Freezing one spin at a time: a lower bound for a star with 5 arms in the Hubbard model

The six sites have one orbital each, and the five bonds are 1–2, 1–3, 1–4, 1–5 and 1–6. The Hamiltonian is H = −t Σ hᵢⱼ + U Σ nᵢ↑nᵢ↓, where hᵢⱼ = Σσ (c†ᵢσ cⱼσ + h.c.) hops along a bond. Here t = 1 and U = 1, so energies are in units of t.

We bound E₀, the lowest energy of this finite lattice model with four electrons, from below using only 6×6 matrices.

Bounds are rounded outwards (lower ones down, upper ones up, after a tiny safety margin that can shift even round values), unless marked “about”. Gaps and percentages come from the printed numbers.

The one-electron levels are ±2.236 and 0 (four times), so four free electrons leave an open shell, with two in the four orbitals at 0. Minimizing the one-body part and the interaction separately gives about −4.472. From above, the best determinant found, with Sᶻ = 1, gives −4.0060 and a numerical eigenvector of spin 0 over 225 determinants gives E₀ ≤ −4.0510, a correlation energy of 0.0450.

Every multiplet has a state with two electrons of each spin. Write H = H↑ + H↓, where H↑ has the up spins' one-body terms and half of the interaction. The down electrons don't move in H↑ (a Falicov–Kimball model), so its minimum is found by freezing them on two sites, raising those by 0.5, and filling the lowest two levels. H↓ has the same minimum. There are 15 patterns, in 2 symmetry classes, and all were bounded in interval arithmetic in <0.01 s. A bond is cut if just one of its ends holds a frozen electron.

frozen on | equivalent patterns | bonds cut | moving electrons there | energy ≥
{2, 3} | 10 | 2 | not unique | −2.1501
{1, 2} | 5 | 4 | not unique | −1.9543

With {2, 3} frozen, the filled levels are −2.150 and 0, and the next is 0.000. No pattern cuts fewer than its two bonds. Before rounding, the filled levels add up to the table's first energy, so E₀ ≥ 2×(−2.1501) = −4.3002. That closes 41% of the distance from −4.472 to the upper bound and leaves 554% of the correlation energy.

Nothing yet makes the frozen and the moving electrons share one density, as the two spins do at Sᶻ = 0 in any multiplet. Adding Σ wᵢ(nᵢ↑ − nᵢ↓) to H↑ and subtracting it from H↓ leaves H unchanged, and keeps the halves mirror images. A moving electron now pays wᵢ and a frozen one −wᵢ. The table gives mean densities per spin and site for the pattern above, each rounded on its own, and tuned values of w, with w₁ = 0.

equivalent sites | frozen | trial state | w
1 | 0 | 0.47 | 0
2, 3, 4, 5, 6 | 2/5 | 0.31 | −0.18

lowest patterns now | bonds cut | filled levels' sum ≥ | Σw over the pattern | energy ≥
{2, 3} | 2 | −2.4188 | −0.36 | −2.0588
{1, 2} | 4 | −2.2348 | −0.18 | −2.0548

So E₀ ≥ 2×(−2.0588) = −4.1176, and the gap shrinks by 73%, to 148% of the correlation energy. For other U and electron numbers N the same steps give:

U | N | a lowest pattern at w = 0 | bonds cut | E₀ ≥ | with tuned w | E₀ ≤ (determinant)
−4 | 4 | {1, 2} | 4 | −10.647 | −10.358 | −9.887
0.5 | 4 | {2, 3} | 2 | −4.380 | −4.287 | −4.230
2 | 4 | {2, 3} | 2 | −4.173 | −3.838 | −3.612
4 | 4 | {2, 3} | 2 | −4.001 | −3.451 | −3.051
8 | 4 | {2, 3} | 2 | −3.820 | −3.071 | −2.473
16 | 4 | {2, 3} | 2 | −3.674 | −2.797 | −2.236
1 | 2 | {2} | 1 | −4.389 | −4.210 | −4.187
1 | 6 | {1, 2, 3} | 3 | −3.812 | −3.812 | −3.792
1 | 8 | {1, 2, 3, 4} | 2 | −2.301 | −2.118 | −2.006
1 | 10 | {1, 2, 3, 4, 5} | 1 | −0.389 | −0.210 | −0.187